Is there a complete gap above band 1 of a hexagonal lattice with plane group p3?

An atom in the infinite continuum has H = −∇² + V with

V = −1.5 [sin x − sin y − sin(x − y)] + [cos(2x − y) + cos(x − 2y) + cos(x + y)] − [sin(2x − y) − sin(x − 2y) − sin(x + y)].

The coordinates are the phases bᵢ·r of the cell's reciprocal basis, so ∇² = ∂x² + ∂x∂y + ∂y², with energies in units of ħ²b₁²/2m. Reciprocal vectors G = (h, j) have integer entries, and |G|² = h² + hj + j². Bound Δ = min E₂(k) − max E₁(k), over the whole Brillouin zone of the primitive cell.

Bounds are rounded outwards (lower ones down, upper ones up), and squared distances are rounded up. Percentages and bounds on Δ come from the printed numbers, unless marked “before rounding” or “by slope”.

Term by term V ≥ −(1.5×3 + 1×3 + 1×3) = −10.5, and subdividing the cell proves V ≥ v = −4.52. Treated as separate oscillators (uncertified), the wells give no gap above band 1, to the digits shown.

well at (in units of π) | per primitive cell | V | curvatures κ | quanta √(2κ) | lowest level
(0.62, 0.74) | 3 | −4.51 | 5.27, 6.59 | 3.25, 3.63 | −1.07

Symmetry and time reversal leave 1/6 of the zone, a triangle with corners Γ = (0, 0), K′ = (2/3, −1/3) and K = (1/3, 1/3), where |k|² ≤ 1/3. Plane waves up to a cutoff give upper bounds. On the rest H(k) ≥ d(G) = (|G| − |k|max)² − 4.52. If every d exceeds −1.3, subtracting Σ V|G⟩⟨G|V/(d + 1.3) over them (Schur) gives a lower matrix, whose levels below −1.3 are lower bounds at every k. Where a coarse search puts the edges, the two matrices give:

G² up to | waves | least d | E₁ at K′ | E₂ at K′
3 | 13 | (√4 − 0.577)² − 4.52 ≈ −2.5 | ≤ −1.493, no lower bound | ≤ −1.037, no lower bound
4 | 19 | (√7 − 0.577)² − 4.52 ≈ −0.2 | [−3.029, −1.583] | [−2.884, −1.296]
13 | 55 | (√16 − 0.577)² − 4.52 ≈ 7.2 | [−1.7695, −1.7638] | [−1.4722, −1.4679]
27 | 97 | (√28 − 0.577)² − 4.52 ≈ 17.7 | [−1.767485, −1.767440] | [−1.47065, −1.47053]
49 | 187 | (√52 − 0.577)² − 4.52 ≈ 39.5 | [−1.767474, −1.767473] | [−1.470622, −1.470621]

With 187 waves, the symmetry points and corners show that Δ ≤ −1.47 + 1.768 = 0.298:

k | levels for V = 0 | E₁ | E₂
Γ | 0, 1 (×6) | [−1.790, −1.789] | [−1.439, −1.438]
M = (1/2, 0) | 1/4 (×2) | [−1.771, −1.770] | [−1.470, −1.469]
K′ | 1/3 (×3) | [−1.768, −1.767] | [−1.471, −1.470]

In between, use that H(k) − |k|² is affine in k. Cut the domain into six cells and freeze the lowest state of each centre. Its energy is at least E₁ and convex in k, so the corners prove E₁ ≤ −1.733:

corners | top Ritz value there
Γ, (1/3, −1/6), (1/6, 1/6) | −1.765, −1.752, −1.752
(1/6, 1/6), (1/3, −1/6), (1/3, 1/12) | −1.763, −1.750, −1.763
(1/6, 1/6), (1/3, 1/12), K | −1.760, −1.763, −1.733
(1/3, −1/6), (1/2, 0), (1/3, 1/12) | −1.748, −1.751, −1.764
(1/3, −1/6), K′, (1/2, 0) | −1.747, −1.737, −1.742
(1/3, 1/12), (1/2, 0), K | −1.762, −1.754, −1.736

For E₂, cut the domain afresh, and in each cell add to the lower matrix a large multiple of the projector on the centre's lowest state. That has rank one, so the least eigenvalue μ is still at most E₂. For any point c, μ − |k − c|² is concave in k, so its least value at the corners bounds the whole cell. With rounded entries this gives E₂ ≥ −1.508:

corners | μ there | c | squared distance to c | least difference
Γ, (1/3, −1/6), (1/6, 1/6) | −1.451, −1.466, −1.470 | (0.2, 0.01) | 0.043, 0.026, 0.021 | −1.494
(1/6, 1/6), (1/3, −1/6), (1/3, 1/12) | −1.460, −1.462, −1.471 | (0.29, 0) | 0.023, 0.023, 0.013 | −1.485
(1/6, 1/6), (1/3, 1/12), K | −1.466, −1.467, −1.485 | (0.27, 0.27) | 0.033, 0.028, 0.013 | −1.499
(1/3, −1/6), (1/2, 0), (1/3, 1/12) | −1.468, −1.481, −1.467 | (0.43, −0.07) | 0.029, 0.015, 0.019 | −1.497
(1/3, −1/6), K′, (1/2, 0) | −1.473, −1.481, −1.480 | (0.52, −0.17) | 0.035, 0.025, 0.026 | −1.508
(1/3, 1/12), (1/2, 0), K | −1.472, −1.471, −1.483 | (0.4, 0.19) | 0.023, 0.028, 0.016 | −1.499

Conversely, E₁ ≥ −1.76747396 at K′ and E₂ ≤ −1.47062175 at K, so Δ ≤ 0.29685221. The slack is the distance to that, as a share of its size. Now bisect the worst cell repeatedly, each half keeping its parent's bound if that is better. Here the corner values and distances aren't rounded. For comparison, the last column uses only that √(E + 4.52) has slope at most 1 in k, with at least as many cells.

cells | max E₁ ≤ | min E₂ ≥ | Δ ≥ | slack | time | Δ ≥, by slope
1 + 1 | −1.654 | −1.621 | 0.033 | 89% | 77 ms | −1.957
6 + 6 | −1.733 | −1.506 | 0.227 | 24% | 0.6 s | −0.882
24 + 24 | −1.759 | −1.478 | 0.281 | 5.3% | 2.0 s | −0.293
100 + 100 | −1.7669 | −1.4714 | 0.2955 | 0.46% | 7.7 s | 0.002
400 + 400 | −1.76747391 | −1.47062181 | 0.29685210 | 3.7×10⁻⁵% | 28 s | 0.150

So 0.29685210 ≤ Δ ≤ 0.29685221, and the gap is complete. Before rounding, the cutoff's uncertainty in the two levels behind the upper bound makes up 19% of this interval. Discarding the cells whose bounds rule them out puts the maximum within 0.0017 of K′ and the minimum within 0.0023 of K, up to symmetry.

The same proof at other depths gives:

V scaled by | max E₁ | min E₂ | Δ
0.25 | [−0.069, −0.068] | [0.183, 0.186] | [0.251, 0.255]
0.5 | [−0.571, −0.570] | [−0.211, −0.210] | [0.359, 0.361]
0.75 | [−1.141, −1.140] | [−0.794, −0.792] | [0.346, 0.349]
1 | [−1.76747396, −1.76747391] | [−1.47062181, −1.47062175] | [0.29685210, 0.29685221]